Casimir bounds for a Heisenberg magnet on the infinite square lattice with diagonal bonds

Site i has spin sᵢ and spin vector Sᵢ (ħ = 1), for which its name also stands. Letters name the sites of a cell, subscripts give the cell's coordinates, and H is the sum of h over all translations. Enclose the ground-state energy per cell, e₀, for
  (a) h = 2a₀₀·a₁₀ + 2a₀₀·a₀₁ − a₀₀·a₁₁ − a₀₁·a₁₀, with all spins 2
  (b) h = a₀₀·a₁₀ + a₀₀·a₀₁ + 3a₀₀·a₁₁ + 3a₀₁·a₁₀, with all spins 5/2
  (c) h = a₀₀·a₁₀ + a₀₀·a₀₁ + 2a₀₀·a₁₁ + 2a₀₁·a₁₀, with all spins 3/2
  (d) h = a₀₀·a₁₀ + a₀₀·a₀₁ + a₀₀·a₁₁ + a₀₁·a₁₀, with all spins 5/2

(a) Giving each term its own lowest eigenvalue, e₀ ≥ −32. Larger blocks can do better, and the addition of angular momenta solves some of them. Translates of a term count as the same term.

If the spins of two groups of sites add up to p ≥ q, the scalar product of their spin vectors is at least −q(p + 1). Allowing stars (a site with some of its neighbours), write h as the sum of the left sides in
  −a₀₀·a₁₁ ≥ −4
  −a₀₁·a₁₀ ≥ −4
  a₁₁·(a₁₀ + a₀₁ + a₂₁ + a₁₂) ≥ −2·9 = −18
The shared terms add up: 1·2 = 2 for a₀₀·a₀₁, a₀₀·a₁₀. So e₀ ≥ −26. Allowing fully connected groups gains nothing. Allowing bipartite blocks (two groups with every bond between them) gains nothing.

For an upper bound, take the state, repeated under the translations (x, y) with x + y even, with
  a₀₀ᶻ = −2, a₁₀ᶻ = 2
A bond between separate factors of the state gives ⟨Sᵢᶻ⟩⟨Sⱼᶻ⟩. Two cells give e₀ ≤ [2·(−2)·2 + 2·(−2)·2 − (−2)·(−2) − (−2)·(−2) + 2·2·(−2) + 2·2·(−2) − 2·2 − 2·2]/2 = −24.

Hence −26 ≤ e₀ ≤ −24, a gap of 8.3% of the trial energy's depth below the spectrum's mean (at 0).

(b) Term by term, e₀ ≥ −70.

Allowing stars, write h as the sum of the left sides in
  a₁₁·(a₀₀ + a₂₀ + a₀₂ + a₂₂) ≥ −(5/2)·11 = −55/2
  (1/2)a₁₁·(a₀₀ + a₁₀ + a₂₀ + a₀₁ + a₂₁ + a₀₂ + a₁₂ + a₂₂) ≥ −(1/2)·(5/2)·21 = −105/4
Here 1·2 + (1/2)·2 = 3 for a₀₀·a₁₁, a₀₁·a₁₀; (1/2)·2 = 1 for a₀₀·a₀₁, a₀₀·a₁₀. So e₀ ≥ −215/4 = −53.75.

Over all pairs of a group with total spin S, Σ Sᵢ·Sⱼ = [S(S+1) − Σ sᵢ(sᵢ+1)]/2. Allowing fully connected groups, write h as the sum of the left sides in
  (5/4)a₁₁·(a₀₀ + a₂₀ + a₀₂ + a₂₂) ≥ −(5/4)·(5/2)·11 = −275/8
  (1/2)[a₀₀·a₁₀ + a₀₀·a₀₁ + a₀₀·a₁₁ + a₁₀·a₀₁ + a₁₀·a₁₁ + a₀₁·a₁₁] ≥ (1/2)(0 − 4·(35/4))/2 = −35/4
Here (5/4)·2 + 1/2 = 3 for a₀₀·a₁₁, a₀₁·a₁₀; (1/2)·2 = 1 for a₀₀·a₁₀, a₀₀·a₀₁. So e₀ ≥ −345/8 = −43.125. Allowing bipartite blocks gains nothing.

For an upper bound, take the state, repeated under the translations (x, y) with y even, with
  a₀₀ᶻ = −5/2, a₀₁ᶻ = 5/2
Two cells give e₀ ≤ [(−5/2)·(−5/2) + (−5/2)·(5/2) + 3·(−5/2)·(5/2) + 3·(−5/2)·(5/2) + (5/2)·(5/2) + (5/2)·(−5/2) + 3·(5/2)·(−5/2) + 3·(5/2)·(−5/2)]/2 = −75/2 = −37.5.

Hence −43.125 ≤ e₀ ≤ −37.5, a gap of 15% of the trial energy's depth below the spectrum's mean (at 0).

(c) Term by term, e₀ ≥ −45/2.

Allowing stars, write h as the sum of the left sides in
  (1/2)a₁₁·(a₀₀ + a₂₀ + a₀₂ + a₂₂) ≥ −(1/2)·(3/2)·7 = −21/4
  (1/2)a₁₁·(a₀₀ + a₁₀ + a₂₀ + a₀₁ + a₂₁ + a₀₂ + a₁₂ + a₂₂) ≥ −(1/2)·(3/2)·13 = −39/4
Here (1/2)·2 + (1/2)·2 = 2 for a₀₀·a₁₁, a₀₁·a₁₀; (1/2)·2 = 1 for a₀₀·a₀₁, a₀₀·a₁₀. So e₀ ≥ −15.

Allowing fully connected groups, write h as the sum of the left sides in
  (3/4)a₁₁·(a₀₀ + a₂₀ + a₀₂ + a₂₂) ≥ −(3/4)·(3/2)·7 = −63/8
  (1/2)[a₀₀·a₁₀ + a₀₀·a₀₁ + a₀₀·a₁₁ + a₁₀·a₀₁ + a₁₀·a₁₁ + a₀₁·a₁₁] ≥ (1/2)(0 − 4·(15/4))/2 = −15/4
Here (3/4)·2 + 1/2 = 2 for a₀₀·a₁₁, a₀₁·a₁₀; (1/2)·2 = 1 for a₀₀·a₁₀, a₀₀·a₀₁. So e₀ ≥ −93/8 = −11.625. Allowing bipartite blocks gains nothing.

For an upper bound, take the state, repeated under the translations (x, y) with y even, with
  a₀₀ᶻ = −3/2, a₀₁ᶻ = 3/2
Two cells give e₀ ≤ [(−3/2)·(−3/2) + (−3/2)·(3/2) + 2·(−3/2)·(3/2) + 2·(−3/2)·(3/2) + (3/2)·(3/2) + (3/2)·(−3/2) + 2·(3/2)·(−3/2) + 2·(3/2)·(−3/2)]/2 = −9.

Hence −11.625 ≤ e₀ ≤ −9, a gap of 29% of the trial energy's depth below the spectrum's mean (at 0).

(d) Term by term, e₀ ≥ −35.

Allowing stars, write h as the sum of the left sides in
  (1/2)a₁₁·(a₀₀ + a₁₀ + a₂₀ + a₀₁ + a₂₁ + a₀₂ + a₁₂ + a₂₂) ≥ −(1/2)·(5/2)·21 = −105/4
Here (1/2)·2 = 1 for a₀₀·a₁₁, a₀₀·a₀₁, a₀₁·a₁₀, a₀₀·a₁₀. So e₀ ≥ −105/4 = −26.25.

Allowing fully connected groups, write h as the sum of the left sides in
  (1/4)a₁₁·(a₀₀ + a₂₀ + a₀₂ + a₂₂) ≥ −(1/4)·(5/2)·11 = −55/8
  (1/2)[a₀₀·a₁₀ + a₀₀·a₀₁ + a₀₀·a₁₁ + a₁₀·a₀₁ + a₁₀·a₁₁ + a₀₁·a₁₁] ≥ (1/2)(0 − 4·(35/4))/2 = −35/4
Here (1/4)·2 + 1/2 = 1 for a₀₀·a₁₁, a₀₁·a₁₀; (1/2)·2 = 1 for a₀₀·a₁₀, a₀₀·a₀₁. So e₀ ≥ −125/8 = −15.625. Allowing bipartite blocks gains nothing.

For an upper bound, take the state, repeated under the translations (x, y) with y even, with
  a₀₀ᶻ = −5/2, a₀₁ᶻ = 5/2
Two cells give e₀ ≤ [(−5/2)·(−5/2) + (−5/2)·(5/2) + (−5/2)·(5/2) + (−5/2)·(5/2) + (5/2)·(5/2) + (5/2)·(−5/2) + (5/2)·(−5/2) + (5/2)·(−5/2)]/2 = −25/2 = −12.5.

Hence −15.625 ≤ e₀ ≤ −12.5, a gap of 25% of the trial energy's depth below the spectrum's mean (at 0).